Gap of a frustration-free condensate with 4 modes

N bosons with annihilators a, b, c, d have the Hamiltonian H/N, where H = 2B₁†B₁ + 2B₂†B₂ + B₃†B₃ + 2B₄†B₄ + B₅†B₅ + 3B₆†B₆ + 3B₇†B₇ and
B₁ = 2ab − ac
B₂ = ac − ad
B₃ = 2b² − bc
B₄ = 4b² − c²
B₅ = 2bd − c²
B₆ = 2bd − d²
B₇ = cd − d²
Bound the least nonzero level Δ as N → ∞.

All bounds are rounded outwards (lower ones down, upper ones up). The percentage width comes from the printed bounds.

H is a sum of positive terms hᵢⱼ, one for each pair of particles. On monomials in the creation operators it acts by differentiation, and is an integer matrix. It conserves n(b) + n(c) + n(d). Two particles: H = [[8,−4,0], [−4,4,−2], [0,−2,2]] on ab,ac,ad; H = [[72,−2,0,−16,0,0], [−4,1,0,0,0,0], [0,0,16,−4,0,−12], [−16,0,−2,6,0,0], [0,0,0,0,3,−6], [0,0,−6,0,−3,12]] on b²,bc,bd,c²,cd,d²; and H = 0 on any other pair. So a pair term has norm at most 75.783.

Upper bounds. A condensate φ on which every B vanishes has zero energy. Move one boson to an eigenvector of the weighted sum of ∇B∇Bᵀ/|φ|². That state is an eigenstate of H/N up to an error of order 1/√N, so each nonzero eigenvalue x is at least Δ. A search for condensates with low x gave these examples. By amplitudes a:b:c:d,
1:0:0:0 has [[0,0,0,0], [0,8,−4,0], [0,−4,4,−2], [0,0,−2,2]], x²(x² − 14x + 36) = 0, so Δ ≤ 7 − √13 ≤ 3.39445.
0:1:2:2 has [[0,0,0,0], [0,196,−82,−16], [0,−82,61,−20], [0,−16,−20,28]]/9, x²(3x² − 95x + 436) = 0, so Δ ≤ (95 − √3793)/6 ≤ 5.569.
12:1:2:2 has [[0,0,0,0], [0,1348,−658,−16], [0,−658,637,−308], [0,−16,−308,316]]/153, x²(867x² − 13039x + 35476) = 0, so Δ ≤ 3.567.
2:1:2:2 has [[0,0,0,0], [0,228,−98,−16], [0,−98,77,−28], [0,−16,−28,36]]/13, x²(169x² − 4433x + 17892) = 0, so Δ ≤ 4.983.
1:1:2:2 has [[0,0,0,0], [0,204,−86,−16], [0,−86,65,−22], [0,−16,−22,30]]/10, x²(50x² − 1495x + 6597) = 0, so Δ ≤ 5.382.

Lower bounds. H² sums products of pair terms that coincide (≥ 0), share one particle (T) or are disjoint (R ≥ 0). If T + tR ≥ κH for n particles and some fixed t, averaging over the n-subsets of N particles gives T + tR(n − 3)/(N − 3) ≥ κH(N − 2)/(n − 2). For large N the left side is at most H², so Δ ≥ κ/(n − 2). For n = 3, κ is the least generalized eigenvalue away from the zero mode. On the classes of connected states on which H acts:
a²b,a²c,a²d: H = [[16,−8,0], [−8,8,−4], [0,−4,4]], T = [[160,−96,16], [−96,72,−24], [16,−24,16]], κ² − 14κ + 36 = 0, κ = 7 − √13
ab²,abc,abd,ac²,acd,ad²: H = [[88,−6,0,−16,0,0], [−12,13,−2,−8,0,0], [0,−2,26,−4,−4,−12], [−16,−4,−2,14,−2,0], [0,0,−4,−4,9,−10], [0,0,−6,0,−5,16]], T = [[2464,−348,4,−336,32,0], [−696,152,−50,16,16,24], [8,−50,352,−40,−60,−144], [−336,8,−20,128,−26,20], [64,16,−60,−52,84,−88], [0,12,−72,20,−44,128]], κ = 0.1334
b³,b²c,b²d,bc²,bcd,bd²,c³,c²d,cd²,d³: H = [[216,−4,0,−16,0,0,0,0,0,0], [−12,74,0,−4,0,0,−48,0,0,0], [0,0,104,−4,−2,−12,0,−16,0,0], [−48,−4,−4,8,0,0,0,0,0,0], [0,0,−4,0,20,−6,−12,0,−12,0], [0,0,−12,0,−3,44,0,−4,0,−36], [0,−16,0,0,−2,0,18,0,0,0], [0,0,−16,0,0,−4,0,12,−6,0], [0,0,0,0,−6,0,0,−6,18,−18], [0,0,0,0,0,−12,0,0,−6,36]], T = [[31128,−804,0,−2320,0,0,192,0,0,0], [−2412,842,16,92,64,0,−672,0,0,0], [0,16,5120,−360,−102,−1428,24,−560,120,432], [−6960,92,−360,546,8,24,0,64,0,0], [0,128,−204,16,150,−246,−192,24,−120,432], [0,0,−1428,24,−123,1640,36,56,204,−1872], [192,−224,8,0,−32,12,216,0,0,0], [0,0,−560,64,12,56,0,98,−90,180], [0,0,120,0,−60,204,0,−90,252,−702], [0,0,144,0,72,−624,0,60,−234,1134]], κ = −6.458
That proves nothing.
For n = 4, t = 1, κ is the least generalized eigenvalue away from the zero mode. On the classes of connected states on which H acts:
a³b,a³c,a³d: H = [[24,−12,0], [−12,12,−6], [0,−6,6]], T + R = [[480,−288,48], [−288,216,−72], [48,−72,48]], κ² − 28κ + 144 = 0, κ = 14 − 2√13
a²b²,a²bc,a²bd,a²c²,a²cd,a²d²: H = [[104,−10,0,−16,0,0], [−20,25,−4,−16,0,0], [0,−4,36,−4,−8,−12], [−16,−8,−2,22,−4,0], [0,0,−8,−8,15,−14], [0,0,−6,0,−7,20]], T + R = [[5504,−920,24,−608,64,0], [−1840,728,−188,−288,80,48], [48,−188,944,−16,−248,−256], [−608,−144,−8,464,−108,56], [128,80,−248,−216,304,−256], [0,24,−128,56,−128,304]], κ = 4.442
the 10 states connected to ab³: κ = 1.980
the 15 states connected to b⁴: κ = −2.174
That proves nothing.

Lower bounds on Δ as n grows. Knabe's version uses only the n-particle gap ε and the pair term's norm, and the other columns are κ/(n − 2):
n | largest matrix | gap ε of H ≥ | Knabe (ε − 75.783)/(n − 2) | t = 0 | t = 1 | t = 100 | seconds
3 | 10 | 3.321 | none | fails (≈ −6.5) | fails (≈ −6.5) | fails (≈ −6.5) | 0.02
4 | 15 | 6.887 | none | fails (≈ −1.9) | fails (≈ −1.1) | 3.39444 | 0.04
5 | 21 | 11.06 | none | fails (≈ −0.37) | 1.04 | 3.39444 | 0.06
7 | 36 | 20.36 | none | 0.695 | 2.64 | 3.39444 | 0.1
10 | 66 | 30.55 | none | 1.24 | 3.355 | 3.39444 | 0.2
15 | 136 | 47.52 | none | 1.55 | 3.39444 | 3.39444 | 0.4
25 | 351 | 81.46 | 0.246 | 1.73 | 3.39444 | 3.39444 | 3

So 3.39444 ≤ Δ ≤ 3.39445, a width of under 0.001% of the upper bound. A worst state (uncertified) at n = 25, t = 100 has mean composition 96:1:1:2%, against 100:0:0:0% for the best condensate above.